Handy–Bessis bounds for the asymmetric double well x⁴ − 3x³ − x² + 2x

A particle on the whole line has H = p² + V, with V = x⁴ − 3x³ − x² + 2x and ħ = 2m = 1. V has a local minimum of −9.26 at x ≈ 2.37; a local minimum of −0.816 at x ≈ −0.524; a local maximum of 0.474 at x ≈ 0.402. Bound the lowest level, E₀.

Bounds, including derived ones, are rounded outwards (lower ones down, upper ones up). Widths come from the printed numbers.

The lowest state has no node, so μₜ = ∫xᵗψ dx are the moments of a positive measure. For a test function h, (H − E)h = R with
  R = −h″ + (x⁴ − 3x³ − x² + 2x − E)h.
At E = E₀, ∫Rψ dx = 0. Taking h = xᵗ gives
  μₜ₊₄ − 3μₜ₊₃ − μₜ₊₂ + 2μₜ₊₁ − Eμₜ − t(t − 1)μₜ₋₂ = 0
With μ₀ = 1, in terms of E, μ₁, μ₂ and μ₃,
  μ₄ = E − 2μ₁ + μ₂ + 3μ₃
  μ₅ = 3E − 6μ₁ + Eμ₁ + μ₂ + 10μ₃
  μ₆ = 2 + 10E − 20μ₁ + 3Eμ₁ + 4μ₂ + Eμ₂ + 31μ₃
  μ₇ = 6 + 31E − 56μ₁ + 10Eμ₁ + 11μ₂ + 3Eμ₂ + 97μ₃ + Eμ₃

Their Hankel matrix must be positive. For instance,
  μ₂μ₄ − μ₃² = Eμ₂ − 2μ₁μ₂ + μ₂² + 3μ₂μ₃ − μ₃² ≥ 0
Where that fails, some h has R > 0, which the integral above forbids at E₀. At E = −8,
  h = x⁴ − 10x³ + 34x² − 46x + 24.7
  h″ = 12x² − 60x + 68
  R = x⁸ − 13x⁷ + 63x⁶ − 136x⁵ + 116.7x⁴ − 40.1x³ + 143.3x² − 258.6x + 129.6
R is positive, with minimum 0.33 at x ≈ 2.34. As h > 0 too, the local energy E + R/h exceeds E, and E₀ > −8 (Barta).
At E = −5,
  h = x⁸ − 10x⁷ + 30x⁶ − 10x⁵ − 60x⁴ − 16x³ + 190x² − 230x + 110
  h″ = 56x⁶ − 420x⁵ + 900x⁴ − 200x³ − 720x² − 96x + 380
  R = x¹² − 13x¹¹ + 59x¹⁰ − 88x⁹ − 75x⁸ + 184x⁷ + 372x⁶ − 534x⁵ − 622x⁴ + 400x³ + 1100x² − 834x + 170
R is positive, with minimum 2.8 at x ≈ 1.69. Here h changes sign at x ≈ 1.07 and 3.24. Kept only where h < 0, so that hR < 0, the test function is a trial state of energy below E, so E₀ < −5.
The table has the best bounds found as more moments are used, each with an exactly checked h. Diagonalization guides the search for E. The interval's width is relative to the first excitation energy, E₁ − E₀ ≈ 5.38.

moments up to | matrix size | E₀ | width | seconds
x⁴ | 3 | ≥ −9.3 | — | 0.01
x⁶ | 4 | ≥ −9.3 | — | 0.02
x⁸ | 5 | ≥ −7.5 | — | 0.02
x¹⁰ | 6 | [−7.2, 0.5] | 1.4 | 0.03
x¹² | 7 | [−7.1, −5.2] | 0.35 | 0.03
x¹⁴ | 8 | [−6.36, −5.2] | 0.22 | 0.03
x¹⁶ | 9 | [−6.30, −5.79] | 0.095 | 0.04
x²⁰ | 11 | [−6.093, −5.98] | 0.021 | 0.06
x²⁴ | 13 | [−6.072, −6.049] | 0.0043 | 0.08
x²⁸ | 15 | [−6.0636, −6.0595] | 7.6×10⁻⁴ | 0.1
x³² | 17 | [−6.06101, −6.06028] | 1.4×10⁻⁴ | 0.2
x⁴⁰ | 21 | [−6.060672, −6.060651] | 3.9×10⁻⁶ | 0.3

Any positive factor may multiply both the measure and the test function, which changes the recursion. With moments up to x²⁰, and factors scaled to the diagonalized state's size:

factor | E₀ | width
exp(−0.02x²) | [−6.091, −5.98] | 0.021
exp(−0.05x²) | [−6.092, −5.99] | 0.019
exp(−0.1x²) | [−6.098, −6.018] | 0.015

With the factor exp(−0.1x²),
  R = −h″ + 0.4xh′ + (x⁴ − 3x³ − 1.04x² + 2x + 0.2 − E)h
  μₜ₊₄ − 3μₜ₊₃ − 1.04μₜ₊₂ + 2μₜ₊₁ + [0.2(2t + 1) − E]μₜ − t(t − 1)μₜ₋₂ = 0

moments up to | E₀ with this factor | width | seconds
x⁴ | ≥ −9.4 | — | 0.01
x⁶ | [−8.9, 2.3] | 2.1 | 0.02
x⁸ | [−7.9, 0.7] | 1.6 | 0.02
x¹⁰ | [−6.9, 0.1] | 1.3 | 0.03
x¹² | [−6.9, −5.1] | 0.33 | 0.03
x¹⁴ | [−6.45, −5.64] | 0.15 | 0.03
x¹⁶ | [−6.18, −5.76] | 0.078 | 0.04
x²⁰ | [−6.098, −6.018] | 0.015 | 0.06
x²⁴ | [−6.072, −6.0565] | 0.0029 | 0.07
x²⁸ | [−6.0618, −6.0592] | 4.8×10⁻⁴ | 0.1
x³² | [−6.06078, −6.06036] | 7.8×10⁻⁵ | 0.1
x⁴⁰ | [−6.060668, −6.0606577] | 1.9×10⁻⁶ | 0.3

Let E* be the lowest level for V = x⁴ − 3x³ − x² + x. With test functions exp(−0.1x²) h,
  R = −h″ + 0.4xh′ + (x⁴ − 3x³ − 1.04x² + x + 0.2 − E)h
  μₜ₊₄ − 3μₜ₊₃ − 1.04μₜ₊₂ + μₜ₊₁ + [0.2(2t + 1) − E]μₜ − t(t − 1)μₜ₋₂ = 0
  μ₄ = −0.2 + E − μ₁ + 1.04μ₂ + 3μ₃
  μ₅ = −0.6 + 3E − 3.6μ₁ + Eμ₁ + 2.12μ₂ + 10.04μ₃
  μ₆ = (−5 + 6275E − 7400μ₁ + 1875Eμ₁ + 4026μ₂ + 625Eμ₂ + 20150μ₃)/625
At E = −9.4,
  h = x⁶ − 10x⁵ + 38x⁴ − 73x³ + 85x² − 62x + 25
  h′ = 6x⁵ − 50x⁴ + 152x³ − 219x² + 170x − 62
  h″ = 30x⁴ − 200x³ + 456x² − 438x + 170
  R = x¹⁰ − 13x⁹ + 66.96x⁸ − 175.6x⁷ + 266.48x⁶ − 319.08x⁵ + 445.2x⁴ − 513.92x³ + 340x² − 157x + 70
R is positive, with minimum 0.47 at x ≈ 2.35. Also h > 0, so E* > −9.4.
Moments up to x⁴⁰ put E* in [−8.313165, −8.3131544], and E* − E₀ in [−2.2525073, −2.2524864].